Choosing moments to bound the energy of a C₁₃H₁₃ anion with one hexagon in the Hubbard model

The neutral parent is C₁₃H₁₃, with the SMILES [CH2]C([CH2])=CC([CH2])=Cc1ccccc1. Its 13 carbons, numbered in that order, have one π orbital each, and the 13 bonds are 1–2–3, 4–5–6, 7–8–…–13, 2–4, 5–7 and 8–13. The Hamiltonian is H = −t Σ hᵢⱼ + U Σ nᵢ↑nᵢ↓, where hᵢⱼ = Σσ (c†ᵢσ cⱼσ + h.c.) hops along a bond. Here t = 1 and U = 8, so energies are in units of t.

E₀ is the lowest energy of this finite lattice model with 14 π electrons. Which of 10 families of constraints raise a lower bound on it most cheaply?

Bounds are rounded outwards (lower ones down, upper ones up). Unless stated otherwise, gaps and percentages come from the printed numbers.

The Hückel levels are ±2.202, ±1.940, ±1.495, ±1.073, ±1 and 0 (three times), so 14 free electrons leave an open shell, with four in the three orbitals at 0, at a total of −15.42. With the interaction, the best determinant found, with Sᶻ = 1, gives E₀ ≤ 3.770, and a matrix-product state of bond dimension 200 gives E₀ ≤ 2.208. Their difference, 1.562, serves as the correlation energy.

A ground state makes the matrix ⟨A†B⟩ positive semidefinite for A, B in any list of operators, and has ⟨A†(Σnᵢ − 14)⟩ = 0, so the least ⟨H⟩ under these conditions is a lower bound. The first list has 1, cᵢσ, nᵢ, nᵢ↑nᵢ↓, cᵢ↑cᵢ↓, the spins Sᵢ and their adjoints. Averaging over spin rotations and the four permutations of the atoms that preserve H leaves 360 unknown moments, and the bound is −7.422. No state has the optimal moments found. They make atom 2 empty, single and double with probabilities p₀ = 0.0000, p₁ = 0.9998 and p₂ = 0.0002, for which Cauchy–Schwarz limits √(⟨h₁₂⟩² + ⟨h₂₃⟩² + ⟨h₂₄⟩²) to √(8p₁)(√p₀ + √p₂) = 0.04, yet they have √(1.214² + 1.214² + 0.984²) = 1.98.

At atom 2 the equations of motion are
  [c₂↑, H] = −c₁↑ − c₃↑ − c₄↑ + 8n₂↓c₂↑,
  [n₂↓c₂↑, H] = 8n₂↓c₂↑ − (n₂↓c₁↑ − S⁻₂c₁↓ + c†₁↓c₂↑c₂↓) − (n₂↓c₃↑ − S⁻₂c₃↓ + c†₃↓c₂↑c₂↓) − (n₂↓c₄↑ − S⁻₂c₄↓ + c†₄↓c₂↑c₂↓).
They suggest some of these 10 candidates, each taken together with adjoints, spin-rotated images and i ↔ j:
- Hubbard operators: nᵢ↓cᵢ↑ on the 13 atoms
- singlet pairs: cᵢ↑cⱼ↓ − cᵢ↓cⱼ↑ on the 13 bonds
- triplet pairs: cᵢ↑cⱼ↑ on the 13 bonds
- spin-dressed electrons: Sᶻᵢcⱼ↑ + S⁻ᵢcⱼ↓ on the 13 bonds
- pair-dressed holes: c†ⱼ↓cᵢ↑cᵢ↓ on the 13 bonds
- spin-3/2 operators: S⁺ᵢcⱼ↓ on the 13 bonds
- electron triples: cᵢ↑cᵢ↓cⱼ↑ on the 13 bonds
- distant charge dressings: nᵢcₖ↑ on the 16 pairs i, k two bonds apart
- distant hops: c†ᵢσ cₖσ′ on the 16 pairs i, k two bonds apart
- three-site density matrices: ρ ⪰ 0 on the 16 connected triples

Each round tries every candidate left. The table gives the share of the remaining gap that it closes, and in brackets the moments that it adds. Of those that close at least 2% and a third of the round's largest share, the best per added moment is kept. A row ends when its family is kept. We stop after six rounds. Figures for sets whose bounds aren't printed use unrounded values.

candidate | round 1 | round 2 | round 3 | round 4 | round 5 | round 6
Hubbard operators | 79% (144)
singlet pairs | 48% (140) | 0% (122) | 0% (122) | 2% (89) | 0.3% (89) | 0.2% (89)
triplet pairs | 0% (43) | 0% (43) | 0% (43) | 0% (31) | 0% (31) | 0% (31)
spin-dressed electrons | 0% (344) | 46% (475)
pair-dressed holes | 47% (326) | 2% (466) | 4% (719) | 6% (599) | 5% (599)
spin-3/2 operators | 0% (219) | 0% (201) | 9% (123) | 0% (123) | 0% (123) | 0% (123)
electron triples | 0% (219) | 0% (201) | 0.1% (189) | 4% (123)
distant charge dressings | 0% (440) | 6% (576) | 2% (939) | 1% (855) | 1% (855) | 2% (1156)
distant hops | 0% (546) | 0% (525) | 9% (481) | 0% (469) | 0% (469) | 0% (469)
three-site density matrices | 84% (798) | 54% (738) | 55% (618)

round | added | moments | largest block | seconds for the kept set | E₀ ≥ | gap/correlation energy
1 | Hubbard operators | 504 | 20 | 0.2 | 0.146 | 132%
2 | spin-dressed electrons | 979 | 38 | 0.8 | 1.090 | 72%
3 | three-site density matrices | 1597 | 38 | 3.3 | 1.707 | 32%
4 | electron triples | 1720 | 38 | 3.2 | 1.728 | 31%
5 | pair-dressed holes | 2319 | 56 | 6.7 | 1.754 | 29%
6 | distant charge dressings | 3475 | 77 | 17 | 1.765 | 28%

The spin-dressed electrons work together with the Hubbard operators: they raise the bound by under 0.001 in round 1, but by 0.944 in round 2. Once the Hubbard operators are in, the gain from three-site density matrices falls from 8.073 to 1.115. Leaving one family out of the final set multiplies its gap by 1.56 (Hubbard operators), 1.83 (spin-dressed electrons), 2.1 (three-site density matrices), 1.04 (electron triples), 1.07 (pair-dressed holes) and 1.02 (distant charge dressings).

Here are some uncertified moments of the optima found, beside the symmetry-averaged trial state's. Spin correlations are left out where the energy needn't fix them yet.

moment | round 1 | round 2 | round 6 | trial state
⟨n₁⟩ | 1.032 | 1.039 | 1.023 | 1.007
⟨n₂⟩ | 1.113 | 1.098 | 1.060 | 1.022
⟨n₄⟩ | 1.096 | 1.090 | 1.091 | 1.049
⟨n₅⟩ | 1.112 | 1.115 | 1.117 | 1.105
⟨n₆⟩ | 1.030 | 1.042 | 1.039 | 1.037
⟨n₇⟩ | 1.071 | 1.085 | 1.128 | 1.173
⟨n₈⟩ | 1.117 | 1.115 | 1.143 | 1.173
⟨n₁↑n₁↓⟩ | 0.047 | 0.055 | 0.040 | 0.025
⟨n₂↑n₂↓⟩ | 0.157 | 0.138 | 0.107 | 0.070
⟨n₄↑n₄↓⟩ | 0.116 | 0.118 | 0.123 | 0.079
⟨n₅↑n₅↓⟩ | 0.153 | 0.153 | 0.162 | 0.148
⟨n₆↑n₆↓⟩ | 0.045 | 0.058 | 0.055 | 0.053
⟨n₇↑n₇↓⟩ | 0.095 | 0.113 | 0.157 | 0.199
⟨n₈↑n₈↓⟩ | 0.153 | 0.154 | 0.185 | 0.212
⟨h₁₂⟩ | 0.831 | 0.731 | 0.632 | 0.619
⟨h₂₄⟩ | 0.801 | 0.759 | 0.723 | 0.573
⟨h₄₅⟩ | 0.801 | 0.757 | 0.759 | 0.633
⟨h₅₆⟩ | 0.831 | 0.748 | 0.662 | 0.668
⟨h₅₇⟩ | 0.784 | 0.736 | 0.766 | 0.695
⟨h₇₈⟩ | 0.781 | 0.758 | 0.818 | 0.861
⟨h₈₉⟩ | 0.795 | 0.738 | 0.733 | 0.648
⟨S₁·S₂⟩ | – | −0.382 | −0.341 | −0.381
⟨S₂·S₄⟩ | – | −0.330 | −0.299 | −0.278
⟨S₄·S₅⟩ | – | −0.325 | −0.279 | −0.269
⟨S₅·S₆⟩ | – | −0.393 | −0.315 | −0.347
⟨S₅·S₇⟩ | – | −0.319 | −0.248 | −0.196
⟨S₇·S₈⟩ | – | −0.350 | −0.272 | −0.283

With the multipliers checked in interval arithmetic, the families kept give 1.765 ≤ E₀ ≤ 2.208. For other values of U, here is the bracket with the first list and Hubbard operators, and the share of it that one more family closes.

U | 1 | 2 | 4 | 16
E₀ ≤ | −12.083 | −9.163 | −4.436 | 11.934
E₀ ≥ | −12.516 | −10.024 | −5.987 | 9.776
singlet pairs | 0% | 0% | 0% | 0%
triplet pairs | 0% | 0% | 0% | 0%
spin-dressed electrons | 59% | 55% | 48% | 48%
pair-dressed holes | 8% | 5% | 3% | 2%
spin-3/2 operators | 0% | 0% | 0% | 0%
electron triples | 0% | 0% | 0% | 0%
distant charge dressings | 16% | 11% | 7% | 10%
distant hops | 0.3% | 0% | 0% | 0%
three-site density matrices | 32% | 32% | 39% | 72%